Extinction rate of a population with threshold infection and gap filling

Each site of an infinite chain is empty (0) or holds a particle (1). Strings of adjacent sites change as follows:
1 → 0 at rate 1
100 → 110, 001 → 011 and 101 → 111 at rate 0.25 each
101 → 111 at rate 1
Bound the gap α above the empty state: the supremum of the rates at which the mean particle number decays exponentially from every finite start.

Bounds are rounded outwards (lower ones down, upper ones up). The percentage width comes from the printed bounds.

Let [w] count the occurrences of a pattern w, with * for any site, and let a prime denote the expected rate of change. Empty sites can be eliminated, as in [10] = [1] − [11]. Then
[1]′ = −0.5[1] − 0.5[11] + 0.75[1*1] − 0.75[111]
[11]′ = 0.5[1] − 2.5[11] + 2[1*1] − 2[111]
[1*1]′ = 0.5[11] − 2[1*1] − 0.5[111] + 0.5[1**1] + 0.5[1*11] + 0.5[11*1] − 1.5[1111]
[111]′ = 0.5[11] + 1.25[1*1] − 4.75[111] + [1*11] + [11*1] − 2[1111]

Lower bounds. These equations need not close. It is enough to find a combination F, at least a multiple of the particle number, with F′ ≤ −γF in every finite configuration; then α ≥ γ.
- F = [1] has F′ = −0.5[1] − 0.5[11] + 0.75[1*1] − 0.75[111]. On the configurations 1, 11, 101, 111, 1001, 1011, 1101, 1111, −F′/F is 0.50, 0.75, 0.13, 0.83, 0.50, 0.42, 0.42, 0.88. In general −F′ + 0.25F = 1.25[11] + 0.75[001] ≥ 0, which does not show decay.
- F = 50[1] − 16[11] = 34[1] + 16[01] has F′ = −33[1] + 15[11] + 5.5[1*1] − 5.5[111]. On the configurations 1, 11, 101, 111, 1001, 1011, 1101, 1111, −F′/F is 0.66, 0.61, 0.61, 0.58, 0.66, 0.59, 0.59, 0.57. In general −F′ − 0.52F = 0.32[1] + 1.18[01] + 5.5[001] ≥ 0, so α ≥ 0.52.
- F = 30[1] − 8[11] + 3[1*1] − 2[111] = 23[1] + 6[01] + [010] + 3[101] has F′ = −19[1] + 5.5[11] − 2[1*1] + 1.5[111] + 1.5[1**1] − 0.5[1*11] − 0.5[11*1] − 0.5[1111]. On the configurations 1, 11, 101, 111, 1001, 1011, 1101, 1111, −F′/F is 0.63, 0.63, 0.63, 0.62, 0.61, 0.62, 0.62, 0.62. In general −F′ − 0.58F = 0.1[1] + 0.4[11] + 0.16[111] + 1.5[0001] + 0.24[0011] + [0101] + 0.76[1010] ≥ 0, so α ≥ 0.58.

Upper bounds. Ending the process once its particles span more than 3 sites only speeds the decay. The shapes 1, 11, 101, 111 then have the generator G = [[−1.5,0.5,0,0], [2,−2.5,0,0.5], [2,0,−3.75,1.25], [0,2,1,−3.5]]. The vector f = (14, 22, 18, 22) has −Gf = (10, 16, 12, 15) ≤ 0.728f, so α ≤ 0.728. Widths 2, 4, 6, 9, 12 with f optimized give 0.882, 0.660, 0.6318, 0.62790, 0.62775 (the last in 4 s).

An F with F′ ≥ −γF likewise gives α ≤ γ. Linear programs over the patterns up to each length, verified in integers, give:
length | α ≥ | α ≤ | seconds
1 | fails (≈ −0.25) | 1.00 | 0.2
2 | 0.538 | 0.6340 | 0.2
3 | 0.591 | 0.6286 | 0.2
4 | 0.614 | 0.62785 | 0.2
5 | 0.6232 | 0.62776 | 0.3
6 | 0.6262 | 0.62775 | 0.7
8 | 0.62757 | 0.62775 | 12

So 0.62757 ≤ α ≤ 0.62775, a width of 0.029% of the upper bound. Of the lengths tried, 2 is the first to prove exponential extinction.